Diffusion coefficient of a generalized exclusion process with up to 2 particles a site

Each site of an infinite chain holds 0 to 2 particles. Strings of adjacent sites change at these rates:
10 ⇌ 01: 1 both ways
11 ⇌ 02: 6 forward, 3 back
20 ⇌ 11: 3 forward, 6 back
21 ⇌ 12: 1 both ways
In equilibrium the sites are independent, and 0, 1, 2 have probabilities 1/2, 1/4, 1/4. Particles are conserved, so there is no gap: if nothing else is conserved, hydrodynamics predicts that a wave of small wave number k relaxes at the rate Dk². Bound the Green–Kubo coefficient D.

Bounds are rounded outwards (lower ones down, upper ones up). Percentages come from the printed bounds, and the one after “at least” is rounded down.

The density is 3/4, and the particle number's variance per site is χ = 11/16. By the Varadhan–Spohn formula, Dχ is the infimum of ΣPc(d + δG)². The sum is over the forward moves, of probability P, rate c and particle displacement d, and δG is the change in any weighted count G of local patterns. G = 0 gives Dχ ≤ (1/8) + (1/16)(6) + (1/8)(3) + (1/16) = 15/16, so D ≤ 15/11.

Upper bounds. Let N count a pattern, with * for any site. Scaling one count optimally removes b²/A, where b = ΣPc·d·δG and A = ΣPc·δG². For G = N(12) − N(21), the flux Pc splits by (d, δG) as (1, −1): 9/32, (1, 0): 59/128, (1, 1): 11/64, (1, 2): 3/128. The distinct gains from a pattern of up to 3 sites that contains no 0, alone or less its mirror image:
G | b | A | D ≤
N(12) | −1/32 | 39/128 | 1.359
N(112) | −1/128 | 543/2048 | 1.364
N(122) | −1/128 | 183/2048 | 1.363
N(12) − N(21) | −1/16 | 35/64 | 1.354
N(112) − N(211) | −1/64 | 383/1024 | 1.363
N(122) − N(221) | −1/64 | 167/1024 | 1.362
Together, N(12) − N(21), N(112) − N(211) and N(1*2) − N(2*1) have A = [[560,300,112], [300,383,356], [112,356,832]]/1024 and b = (−1/16, −1/64, 0). The weights −A⁻¹b = (0.173, −0.119, 0.0278) remove b·A⁻¹b, and give D ≤ 1.351.

Lower bounds. Take other reversible rates a, of either sign, on the same moves, such that forward minus backward rates in a window equal h(window less its last site) − h(window less its first). Then ΣPa·δG = 0 for every G, and Cauchy–Schwarz gives Dχ ≥ (ΣPad)²/Σ(Pa²/c).
With each rule padded to 2 sites, take a = 1 for 10→01, 4 for 11→02, 2 for 20→11, 1 for 21→12. Then h = [1] + 2[2], where brackets test a pattern. So Dχ ≥ (11/16)²/(25/48), and D ≥ 33/25.
With each rule padded to 4 sites, take a = 6 for 0100→0010, 5 for 0101→0011, 7 for 0102→0012, 5 for 1100→1010, 4 for 1101→1011, 6 for 1102→1012, 7 for 2100→2010, 6 for 2101→2011, 8 for 2102→2012, 32 for 0110→0020, 30 for 0111→0021, 30 for 0112→0022, 34 for 1110→1020, 32 for 1111→1021, 32 for 1112→1022, 34 for 2110→2020, 32 for 2111→2021, 32 for 2112→2022, 16 for 0200→0110, 17 for 0201→0111, 17 for 0202→0112, 15 for 1200→1110, 16 for 1201→1111, 16 for 1202→1112, 15 for 2200→2110, 16 for 2201→2111, 16 for 2202→2112, 8 for 0210→0120, 6 for 0211→0121, 8 for 0212→0122, 6 for 1210→1120, 4 for 1211→1121, 6 for 1212→1122, 8 for 2210→2120, 6 for 2211→2121, 8 for 2212→2122. Then h = 6[*1*] − [*11] + [*12] + 16[*2*] − [*21] − [*22] + [1*1] − [1*2] − [11*] + 4[111] + 4[112] − [12*] − 2[121] + 2[122] − [2*1] − [2*2] + [21*] + 4[211] − [22*] + 2[221] + 2[222]. So Dχ ≥ (83/16)²/(933/32), and D ≥ 1.342.

Optimizing over all patterns, or all such rates, within a window:
sites | independent choices of a | D ≥ | D ≤ | seconds
2 | 2 | 1.323 | 1.3533 | <0.01
3 | 2 | 1.323 | 1.3507 | 0.01
4 | 8 | 1.3433 | 1.3500 | 0.06
5 | 16 | 1.3444 | 1.3498 | 0.8
6 | 54 | 1.3481 | – | 0.6

So 1.3481 ≤ D ≤ 1.3498, a width of 0.13% of the upper bound. The uncorrelated estimate G = 0 is too high by at least 1.0%. With the same rates at other densities (a on 5 sites, G on 4):
density | bound from G = 0 | D ≥ | D ≤
11/172 | 1.154 | 1.151 | 1.152
5/22 | 1.280 | 1.272 | 1.274
3/2 | 1.343 | 1.328 | 1.332
171/92 | 1.233 | 1.228 | 1.229